²⁶Na in the p1/2–s1/2–d5/2 shell model with a Gaussian force

²⁶Na is modelled as five protons and nine neutrons outside an inert ¹²C core, in the finite basis of the orbits 0p1/2, 1s1/2 and 0d5/2 at ε = 0, 3.1 and 3.9 MeV. They interact only through the force v exp(−r₁₂²/b²), for oscillator orbitals of length b, with v = −36, −24, 0 and 0 MeV in triplet-even, singlet-even, triplet-odd and singlet-odd states. Bound the ground-state energy E, the lowest of 362 levels.

Bounds are rounded outwards (lower ones down, upper ones up). Gaps come from the printed numbers.

Diagonal elements of the interaction V, in MeV:
p1/2–p1/2, J = 0, 1: −1.37, −3.08
p1/2–s1/2, J = 0, 1: −3.46, −2.31 (T = 0) and 0, −0.77 (T = 1)
p1/2–d5/2, J = 2, 3: −3.03, −2.57 (T = 0) and −0.07, −1.20 (T = 1)
s1/2–s1/2, J = 0, 1: −1.95, −2.93
s1/2–d5/2, J = 2, 3: −1.11, −2.78 (T = 0) and −1.11, 0 (T = 1)
d5/2–d5/2, J = 0…5: −1.98, −1.74, −0.71, −1.44, −0.38, −2.82
Between J = 0 pairs in p1/2, s1/2, d5/2, V ≈ [−1.37, −0.31, −1.28; −0.31, −1.95, −0.64; −1.28, −0.64, −1.98].

Average over all determinants of protons (p1/2)² (s1/2)² (d5/2)¹, neutrons (p1/2)² (s1/2)² (d5/2)⁵. Pair counts times means of the unrounded V, isospin 0 then 1, are 3·(−3.0792) + 3·(−1.3685) for p1/2–p1/2, 4·(−2.5981) + 12·(−0.5774) for p1/2–s1/2, 6·(−2.7585) + 18·(−0.7270) for p1/2–d5/2, 3·(−2.9295) + 3·(−1.9530) for s1/2–s1/2, 6·(−2.0849) + 18·(−0.4633) for s1/2–d5/2 and (35/12)·(−2.2068) + (145/12)·(−0.5953) for d5/2–d5/2. With Σε = 35.8, this centroid gives E ≤ −73.62.

H is the sum over 91 pairs of V + (ε₁ + ε₂)/13, whose lowest eigenvalues, with their (J, T), are at least −3.733 (1⁺, 0), −3.226 (0⁻, 0), −2.971 (0⁺, 1), −2.766 (3⁺, 0), −2.728 (2⁻, 0), −2.457 (1⁺, 0), −2.267 (3⁻, 0) and −2.223 (5⁺, 0). So E ≥ 91·(−3.733) ≥ −339.71. By Yang's bound one pair state holds at most 14·8/(2·20) = 14/5 pairs, so filling the multiplets gives E ≥ (42/5)·(−3.733) + (14/5)·(−3.226) + (42/5)·(−2.971) + (98/5)·(−2.766) + 14·(−2.728) + (42/5)·(−2.457) + (98/5)·(−2.267) + (49/5)·(−2.223) ≥ −244.61.

Minimizing ⟨H⟩ over two-body density matrices that obey necessary conditions gives a lower bound. Coupled to good angular momentum, the matrix has 30 entries, with ⟨T²⟩ ≥ 6. D, Q and G require ⟨O†O⟩ ≥ 0 for O = aa, a†a† and a†a, and T1 and T2 require ⟨O†O + OO†⟩ ≥ 0 for a†a†a† and a†a†a, in blocks labelled by the rank, parity and isospin of O. Where a row's optimum clearly violates a block not yet imposed, one is named. The last row gives up isospin averaging, to fix exactly Z = 5 valence protons.
conditions | blocks, largest size | E ≥ | gap | violated eigenvalue | time
D | 16, 3 | −289.36 | 5443% | G(1⁻, 0): −8.5 | 20 ms
DQ | 32, 3 | −100.73 | 656% | G(1⁺, 0): −1.3 | 40 ms
DG | 36, 3 | −83.78 | 226% | Q(3⁺, 0): −0.26 | 60 ms
DQG | 52, 3 | −79.15 | 108% | T2(3/2⁺, 1/2): −0.15 | 60 ms
+T1 | 75, 8 | −79.08 | 106% | T2(3/2⁺, 1/2): −0.13 | 0.1 s
+T2 | 102, 24 | −77.41 | 64% | – | 0.3 s
+sharp Z | 110, 48 | −75.63 | 19% | – | 2 s
From above, Hartree–Fock (0.2 s) gives −74.30 and diagonalization in the better parity sector (172 states, 60 ms) gives −74.89. So −75.63 ≤ E ≤ −74.89 MeV, with the lower bound from the +sharp Z row, whose own certificate isn't printed. Gaps to that upper bound are shares of 3.94 MeV, the depth of V's lowest eigenvalue.

In the trial state, the DQG certificate's squares make up its gap of 4.26 MeV (G 54%, Q 46%). Of its 20 G blocks, these matter most. Listed, from unrounded values, are the lowest eigenvalue at the DQ optimum, the MeV lost if the block is dropped, its squares' value in the trial state, and the main transitions in its leading square.
block | eigenvalue | loss | value | transitions
(1⁺, 0) | −1.26 | 1.9 | 0.84 | 78% p1/2→p1/2, 19% s1/2→s1/2
(3⁺, 0) | −1.15 | 1.7 | 0.63 | 45% d5/2→s1/2, 41% d5/2→d5/2, 14% s1/2→d5/2
(5⁺, 0) | −1.16 | 0.37 | 0.70 | 100% d5/2→d5/2
(1⁻, 0) | −0.44 | 0.050 | 0.02 | 95% s1/2→p1/2, 5% p1/2→s1/2
(3⁻, 0) | −0.56 | 0.0072 | 0.02 | 98% d5/2→p1/2
(2⁻, 0) | −0.56 | 0.0050 | 0.05 | 99% d5/2→p1/2

The orbits' occupations (uncertified), and the number of pairs in the fullest J = 0 isotriplet, with I the total spin:
optimum | p1/2 | s1/2 | d5/2 | pairs | ⟨I²⟩
DQ | 3.69 | 2.81 | 7.51 | 12.96 | −125.8
DQG | 3.97 | 3.24 | 6.79 | 3.09 | 0.0
+T1 | 3.95 | 3.27 | 6.78 | 3.12 | 0.4
+T2 | 3.97 | 3.62 | 6.41 | 3.00 | 0.6
Hartree–Fock | 4.00 | 3.90 | 6.10 | 3.00 | 20.2
diagonalization | 3.98 | 3.86 | 6.16 | 2.98 | 20.0

The lowest level of each of these spins, with the same H, has these two lower bounds and upper bound:
I | DQG | +T2, proton number fixed exactly | E ≤
0 | −79.15 | −74.41 | −72.22
1 | −79.08 | −75.32 | −73.33
2 | −78.93 | −75.62 | −74.38
3 | −78.68 | −75.56 | −74.58
4 | −78.32 | −75.20 | −74.89
5 | −77.80 | −74.39 | −74.24
6 | −77.03 | −72.94 | −71.96
These figures can't order I = 1, 2 or 3 against I = 4. Above the I = 4 level, I = 5 lies at 0.50 to 0.96, I = 0 lies at 0.48 to 2.98 and I = 6 lies at 1.95 to 3.24 MeV.